Consistent marginals for the spin-3/2 XXZ chain with single-ion anisotropy

Each site n ∈ ℤ has a spin Sₙ of length 3/2 (ħ = 1), and

H = Σₙ [SˣₙSˣₙ₊₁ + SʸₙSʸₙ₊₁ + 0.25 SᶻₙSᶻₙ₊₁ + (Sᶻₙ)²].

Bound the ground-state energy per site, e, by requiring a cluster's density matrix to look translation invariant.

Gaps and percentages come from the printed, rounded numbers.

On S₁S₂S₃, sharing each term equally among its copies gives

K = (1/2) (Sˣ₁Sˣ₂ + Sʸ₁Sʸ₂ + Sˣ₂Sˣ₃ + Sʸ₂Sʸ₃) + (1/8) (Sᶻ₁Sᶻ₂ + Sᶻ₂Sᶻ₃) + (1/3) [(Sᶻ₁)² + (Sᶻ₂)² + (Sᶻ₃)²],

whose translates add up to H. The lowest sectors of K begin at −2.04332 for total Sᶻ = ±½ (12 states), −1.582 for ±3/2 (10) and −0.646 for ±5/2 (6). So e ≥ −2.0434 (bounds are verified and rounded outwards). Averaged over translations, the true state has the same reduced density matrix (marginal) on S₁S₂ and S₂S₃, and minimizing ⟨K⟩ under that condition raises the bound to −2.0138. To see what matters, each row below requires one more operator to have the same mean on all its copies in the cluster. Each was picked for its gain and simplicity, from up to 13 tried at that step.

operator | copies' means in the previous optimal density matrix | e ≥ | part of the full gain so far
(Sᶻₙ)² | 0.46, 0.60, 0.46 | −2.0140 | 99%

The multipliers of these conditions add terms that cancel between translates. Rounded, they give the certificate

K′ = 0.5 (Sˣ₁Sˣ₂ + Sʸ₁Sʸ₂) + 0.5 (Sˣ₂Sˣ₃ + Sʸ₂Sʸ₃) + 0.125 Sᶻ₁Sᶻ₂ + 0.125 Sᶻ₂Sᶻ₃ + 0.1 (Sᶻ₁)² + 0.8 (Sᶻ₂)² + 0.1 (Sᶻ₃)².

The lowest sectors of K′ begin at −2.01472 for total Sᶻ = ±½, −1.708 for ±3/2 and −1.028 for ±5/2. So e ≥ −2.0148. The last row's −2.0140 uses the multipliers before rounding, and the full −2.0138 uses all the conditions, in separate certificates.

On S₁…S₄, equal shares give −2.0202, and equal marginals on S₁S₂S₃ and S₂S₃S₄ give −1.9640.

operator | copies' means in the previous optimal density matrix | e ≥ | part of the full gain so far
(Sᶻₙ)² | 0.42, 0.57, 0.57, 0.42 | −1.9893 | 55%
SˣₙSˣₙ₊₁ + SʸₙSʸₙ₊₁ | −2.53, −2.25, −2.53 | −1.9640 | 100%

Rounded, the multipliers of these conditions give

K″ = 0.25 (Sˣ₁Sˣ₂ + Sʸ₁Sʸ₂) + 0.5 (Sˣ₂Sˣ₃ + Sʸ₂Sʸ₃) + 0.25 (Sˣ₃Sˣ₄ + Sʸ₃Sʸ₄) + 0.25 Sᶻ₂Sᶻ₃ + 0.5 (Sᶻ₂)² + 0.5 (Sᶻ₃)².

The lowest sectors of K″ begin at −1.9671 for total Sᶻ = 0, −1.919 for ±1 and −1.765 for ±2. So e ≥ −1.9671. The last row's −1.9640 uses the multipliers before rounding, in a separate certificate.

Matrix-product states of bond dimension χ give e ≤ −1.821 (χ = 2), −1.852 (χ = 4), −1.856 (χ = 8) and −1.857 (χ = 16 to 32). The best product state found has −1.606, so the correlation energy is about 0.251. The table's three lower bounds impose no condition, equal means for the terms of H, and equal marginals. The gap from the third to −1.857 is given relative to the correlation energy.

cluster | states | no condition | terms of H | marginals | gap | time
S₁S₂ | 16 | −2.368 | −2.368 | −2.368 | 204% | 0.4 s
S₁S₂S₃ | 64 | −2.0434 | −2.0140 | −2.0138 | 62% | 0.1 s
S₁…S₄ | 256 | −2.0202 | −1.964 | −1.9640 | 43% | 0.2 s

Hence −1.9640 ≤ e ≤ −1.857. The lower bound comes from the marginals on S₁…S₄, by a separate certificate that is not printed. On S₁…S₄, operators outside H add nothing to the digits of −1.964.

uncertified mean | optimum on 3 spins | on 4 | trial state
SˣₙSˣₙ₊₁ + SʸₙSʸₙ₊₁ | −2.471 | −2.422 | −2.339
SᶻₙSᶻₙ₊₁ | −0.251 | −0.227 | −0.194
(Sᶻₙ)² | 0.520 | 0.515 | 0.531

The optimum has entropy 1.00 bits on S₁S₂S₃ but 1.66 on S₁S₂, a drop that no translation-invariant state can have. On S₁…S₄ the drop is 1.6 bits.

With coefficient g on O = (Sᶻₙ)², equal marginals within S₁…S₄ and freshly optimized trial states with χ ≤ 16 give:

g | e ≥ | e ≤ | product state | gap | ⟨O⟩ at the optimum | in the trial state
0.25 | −2.401 | −2.306 | −2.070 | 40% | 0.662 | 0.678
0.5 | −2.243 | −2.143 | −1.904 | 42% | 0.604 | 0.621
1 | −1.9640 | −1.857 | −1.606 | 43% | 0.515 | 0.531
1.5 | −1.724 | −1.609 | −1.347 | 44% | 0.451 | 0.465
2 | −1.511 | −1.389 | −1.116 | 45% | 0.405 | 0.416